The 3dσ level of BH⁵⁺ at R = 1 bohr

An electron in ℝ³ has H = −½Δ − 5/r_A − 1/r_B in atomic units, with A and B fixed 1 apart. In ξ = r_A+r_B and η = r_B−r_A, 3dσ has axial angular momentum m = 0, no node in ξ and 2 nodes in η. We enclose the 3dσ eigenvalue E.

Bounds are rounded outwards (lower ones down, upper ones up). Gaps and percentages come from the printed numbers, unless stated otherwise.

At R = 0 the level is the 3d state of charge 6, at −2. 1sσ, 2pσ and 3dσ never cross, so at large R they end at −25/2 (n = 1 on A), −25/8 (n = 2 on A) and −25/18 (n = 3 on A), 3dσ with parabolic numbers n₁ = 0, n₂ = 2. The united-atom series −2 − (8/63)R² estimates −2.127, without proof.

With E = −2p², 2r_Ar_B(H−E) splits into
X = −∂(ξ²−1)∂ + p²(ξ²−1) − 6ξ on ξ > 1 and Y = −∂(1−η²)∂ + p²(1−η²) − 4η on |η| < 1.
Let α be X's lowest eigenvalue, and β Y's third. Both grow with p, and they cancel at the p of 3dσ. So any p and λ with α ≥ λ ≥ −β prove E ≥ −2p², and the reverse inequalities prove the reverse.

For a lower bound take p = 1.045 and λ = −6.88, and put ν = 6/2p = 600/209 and x = 2.09(ξ−1). Expand in Laguerre functions, f = e^(−x/2) Σ cₖLₖ(x). X is the diagonal 4.18(k+1/2) − ν(ν−1) − 6, plus D†D with D = x d/dx + x/2 − 391/209. D†D is a sum of squares that link neighbouring k. Dropping the squares that reach k ≥ 3 can only lower X + 6.88. It leaves a diagonal tail ≥ 10.1 and this form, exact in the proof and rounded here:
−2.401c₀² + 1.779c₁² + 5.959c₂² + (1.871c₀ + c₁)² + (0.8708c₁ + 2c₂)².
Gaussian elimination, here and below on the exact form, gives the pivots 1.10 (c₀), 0.353 (c₁), 1.38 (c₂). Each negative one counts an eigenvalue under λ, and with no negative pivot, α ≥ −6.88.

On series Σ (2l+1)uₗPₗ(η) of Legendre polynomials, Y − 6.88 has the form Σ [(2l+1)(l²+l−10.88)uₗ² + 4(l+1)(uₗ−uₗ₊₁)² + 1.092025(l+1)(l+2)(uₗ−uₗ₊₂)²/(2l+3)]. Dropping the squares that reach l ≥ 6 leaves a tail ≥ 31.12 and this symmetric 6×6 band matrix:
l | diagonal | to l+1 | to l+2 | pivot
0 | −6.152 | −4 | −0.7280 | −6.15
1 | −13.33 | −8 | −1.310 | −10.7
2 | −1.800 | −12 | −1.872 | 3.57
3 | 39.58 | −16 | −2.427 | 5.31
4 | 120.0 | −20 | – | 29.3
5 | 232.7 | – | – | 201
With 2 negative pivots, β ≥ 6.88 and E ≥ −2(1.045)² ≥ −2.185.

For an upper bound keep every square, but set the coefficients with k ≥ 3 or l ≥ 6 to zero, which can only raise α and β. At p = 1.04, λ = −6.9 and ν = 75/26, X + 6.9 gives
−2.456c₀² + 1.704c₁² + 5.864c₂² + (1.885c₀ + c₁)² + (0.8846c₁ + 2c₂)² + (−0.1154c₂)²,
which is about −1.2 at (c₀, c₁, c₂) = (8, −5, 1), so α < −6.9. Y − 6.9 gives Σ [(2l+1)(l²+l−10.9)uₗ² + 4(l+1)(uₗ−uₗ₊₁)² + 1.0816(l+1)(l+2)(uₗ−uₗ₊₂)²/(2l+3)]:
l | diagonal | to l+1 | to l+2 | pivot
0 | −6.179 | −4 | −0.7211 | −6.18
1 | −13.40 | −8 | −1.298 | −10.8
2 | −1.925 | −12 | −1.854 | 3.41
3 | 39.40 | −16 | −2.404 | 3.43
4 | 122.7 | −20 | – | −19.9
5 | 260.0 | – | – | 321
With 3 negative pivots, β < 6.9 and E < −2.163.

Keeping N Laguerre and L Legendre terms, and tuning p, gives these bounds on E. The spreads are the distances between the two bounds on α, and on β, at the true p.
N | L | α spread | β spread | lower | upper | gap/(−E) | time
0 | 0 | – | – | −9.96 | none | – | 5 ms
2 | 4 | 0.2 | 0.5 | −2.41 | −2.12 | 13% | 6 ms
3 | 6 | 0.0001 | 0.001 | −2.17392 | −2.17330 | 0.029% | 6 ms
3 | 8 | 0.0001 | 3×10⁻⁷ | −2.173366 | −2.173320 | 0.0021% | 7 ms
4 | 8 | 3×10⁻⁶ | 3×10⁻⁷ | −2.1733420 | −2.1733405 | 6.9×10⁻⁵% | 6 ms
5 | 8 | 2×10⁻⁷ | 3×10⁻⁷ | −2.17334131 | −2.17334109 | 1.0×10⁻⁵% | 6 ms
The first row, with no squares, solves 2p + 3/p − 9/p² = 4. With long cuts but one whole group of squares omitted, the bound is −5.75 without 4(1−η) (165% too low), −3.02 without D†D (39% too low) and −2.40 without p²(1−η²) (10% too low). The estimate −2.127 was 2.1% too high.

Uncertified, the eigenfunctions of X and Y for 3dσ have ⟨ξ⟩ = 2.239, ⟨ξ²⟩ = 5.897, ⟨η⟩ = −0.204 and ⟨η²⟩ = 0.556. So ⟨1/r_A⟩ = 2(2.239 − 0.204)/(5.897 − 0.556) = 0.762, ⟨1/r_B⟩ = 2(2.239 + 0.204)/(5.897 − 0.556) = 0.915. Their unrounded values give ⟨−½Δ⟩ = 2.55 and, by the virial theorem, dE/dR = −0.38.

Stretching BH⁵⁺ in 3dσ, cuts that reach a gap of 0.01% before rounding give:
R | p | N | L | E
0.5 | 0.50 | 3 | 6 | [−2.0359, −2.0358]
1 | 1.0 | 3 | 7 | [−2.1734, −2.1733]
1.5 | 1.6 | 3 | 8 | [−2.3522, −2.3520]
2.5 | 2.7 | 3 | 9 | [−2.3131, −2.3130]
4 | 3.9 | 3 | 10 | [−1.9055, −1.9053]
8 | 7.0 | 3 | 14 | [−1.5499, −1.5498]
At R = 1.5 the level is below both its limits, so neither −2 nor −25/18 bounds it from below.